Second-order bounds on the spin population of C1 in CH₂CHCHCHO

C₄H₅O is the planar all-trans zigzag CH₂–CH–CH–CH–O, numbered 1 to 5 in that order. Its chain bonds lie in the yz plane at ±30° to +y, with the even atoms towards +z, and all its angles are 120°. It has C1–C2 = 1.38, C2–C3 = 1.41, C3–C4 = 1.45, C4–O5 = 1.23 and C–H = 1.09 Å. Ĥ is the Coulomb Hamiltonian of 5 π electrons (32 more are frozen) in 5 orbitals: π₁² π₂² π₃¹ of Hartree–Fock (ROHF) in cc-pVDZ, and the 2 virtual π combinations closest to the STO-3G space. Its rounded integrals define a finite-basis problem, not the continuum one. Energies are in Eh, with totals counted from E(ROHF) = −229.194 Eh. The spin-averaged Fock levels are π₁ −0.525 (52% on O5), π₂ −0.424 (45% on C2), π₃ −0.142 (59% on C3), π₄ 0.237 (34% on C4) and π₅ 0.361. Percentages are uncertified weights of orbitals on atoms and, below, of vectors in excitations i → a of the ROHF determinant (only the largest are listed).

ψ is the lowest of 75 ²A″ states (in Cs), and A is the spin population of C1, n↑ − n↓ on that atom for the largest S_z. Operators are projected on these states. Atomic orbitals are the valence STO-3G functions, projected on the active orbitals and Löwdin-orthogonalized. Enclose ⟨A⟩ in ψ with a width quadratic in the error of the trial states φ: Ritz vectors in the Hartree–Fock determinant's Krylov spaces. A sharp floor under the second level may be used. Bounds are rounded outwards. Widths are taken from the printed bounds; other table entries, intermediate steps and diagnostics use unrounded values.

As exceptions, shares of the width and ratios quoted in the text come from the printed numbers. The bound s on the sine of φ's angle to ψ is rounded up.

The one-electron matrix of n↑ has the rounded eigenvalues 0 (×4), 1. Filling the unrounded ones from either end with 3 up spins and 2 down spins gives A₋ = −1 ≤ A ≤ A₊ = 1. The second ²A″ level (55% π₂ → π₃), rounded down, is β = 0.073. A verified Cholesky factorization of Ĥ − β plus a rank-one term proves that only ψ lies below it (this step needs the whole matrix, and is not timed below). Let E and a be the means in φ, r = (Ĥ − E)φ, σ = ‖r‖ and f = (A − a)φ. By Temple and Eckart, the sine of φ's angle to ψ is at most s = σ/√(σ² + (β − E)²).

For x ⊥ φ, subtracting [Ĥ, |x⟩⟨φ| − |φ⟩⟨x|] from A leaves ⟨A⟩ unchanged since ψ is an eigenstate (the hypervirial theorem). In φ, the mean becomes a′ = a − 2⟨r, x⟩ and the spread ρ = ‖f − Kx‖, where K is Ĥ − E projected off φ. Splitting ψ along and across φ then puts ⟨A⟩ between a′ ∓ 2sρ + s²(A∓ − a′ ∓ 2σ‖x‖), and solving Kx ≈ f removes the term linear in s.

Krylov 8 has E = −0.0637 and σ = 0.003226, so s = 0.003226/√(0.003226² + 0.1367²) ≈ 0.0236. It has a = 0.43662, ‖f‖ = 0.5894 and ⟨r, f⟩ = −0.000474. On f, K has mean 0.17532 and root mean square 0.20217, so the best multiple is x = (0.17532/0.20217²) f = 4.29 f, with ρ = 0.5894×√(1 − (0.17532/0.20217)²) ≈ 0.294. With x minimizing ρ among m vectors f, Kf, …:
m | ms | ρ | ‖x‖ | a′ | 2sρ | lower | upper
0 | – | 0.589 | 0 | 0.43662 | 0.0278 | 0.408 | 0.465
1 | 0.7 | 0.294 | 2.53 | 0.44068 | 0.0138 | 0.426 | 0.455
2 | 3 | 0.112 | 3.68 | 0.44282 | 0.00529 | 0.436 | 0.449
4 | 4 | 0.0370 | 3.93 | 0.44382 | 0.00175 | 0.4412 | 0.4459
8 | 6 | 0.00437 | 3.98 | 0.44411 | 0.000206 | 0.4430 | 0.4447
16 | 9 | 4.29×10⁻⁶ | 3.98 | 0.44409 | 2.02×10⁻⁷ | 0.4432 | 0.4445

At m = 16 the bounds are 0.44409 − 2.02×10⁻⁷ − 0.000557×(1.444 + 0.026) and 0.44409 + 2.02×10⁻⁷ + 0.000557×(0.556 + 0.026). The two terms in ρ are then 0.031% of the width, against 98% at m = 0. The last x is 46% π₂ → π₃, 20% π₃ → π₄ and 8.6% π₃ → π₅, and its largest contributions to a′ − a are 0.0085 (π₂ → π₃), −0.0025 (π₃ → π₄) and 0.00099 (π₂ → π₅).

Diagonalization gives 0.444088, from which these errors are counted. Each row uses the first m within 15% of its best width, and the last column divides its width by 0.174, the distance from ROHF's 0.270 to the uncertified true 0.444 (A₋ or A₊ marks a bound no better than that):
φ | dimension | σ | s | error of a | of the last a′ | width at m = 0 | m used | lower | upper | relative width
ROHF | 1 | 0.209 | 0.945 | −0.17 | 0.082 | 2.0 | 0 | A₋ | A₊ | 11
Krylov 2 | 2 | 0.0808 | 0.537 | −0.12 | 0.0085 | 1.7 | 4 | −0.3 | 0.9 | 6.9
Krylov 4 | 4 | 0.0231 | 0.169 | −0.054 | 0.0018 | 0.46 | 8 | 0.397 | 0.470 | 0.42
Krylov 6 | 6 | 0.00944 | 0.0690 | −0.019 | 0.00018 | 0.18 | 16 | 0.437 | 0.448 | 0.063
Krylov 8 | 8 | 0.00323 | 0.0236 | −0.0075 | 6.9×10⁻⁶ | 0.057 | 16 | 0.4432 | 0.4445 | 0.0075
Krylov 12 | 12 | 0.000499 | 0.00366 | −0.0015 | 1.2×10⁻⁶ | 0.0088 | 16 | 0.444069 | 0.444097 | 0.00016

For ROHF the commutator gains less than 15%. From Krylov 2 to Krylov 12, s falls 150-fold, the plain width 190-fold and the corrected one 43000-fold. The ROHF value, 0.2701198, is first excluded by Krylov 4, and Krylov 12 proves that correlation in this space raises ⟨A⟩ by 0.173949 to 0.173978. ⟨A⟩ is positive, as Krylov 4 is the first to prove. Of the uncertified shift, 0.174, changes of spin occupation (chiefly π₁ +0.016, π₂ +0.027, π₃ −0.081, π₄ +0.021 and π₅ +0.017) supply −0.005. The other 0.179 is off-diagonal, A_pq times the spin density matrix, with its largest terms from π₂–π₄ (2×0.278×0.147 ≈ 0.082), π₂–π₅ (2×0.220×0.0994 ≈ 0.044) and π₃–π₄ (2×0.253×0.0513 ≈ 0.026).

Changing C2–C3 from 1.41 Å, with new orbitals, Krylov 12 gives:
C2–C3 | ROHF | range | s | m | ρ | a′ | lower | upper
1.20 Å | 0.82 | [−1, 1] | 0.0017 | 16 | 2.3×10⁻⁶ | 0.7670320 | 0.7670272 | 0.7670326
1.60 Å | 0.09 | [−1, 1] | 0.0019 | 16 | 2.6×10⁻⁶ | 0.2161746 | 0.2161705 | 0.2161773
1.70 Å | 0.06 | [−1, 1] | 0.00081 | 16 | 1.8×10⁻⁶ | 0.1468105 | 0.1468098 | 0.1468111

So ⟨A⟩ falls at each step from 1.20 Å to 1.70 Å.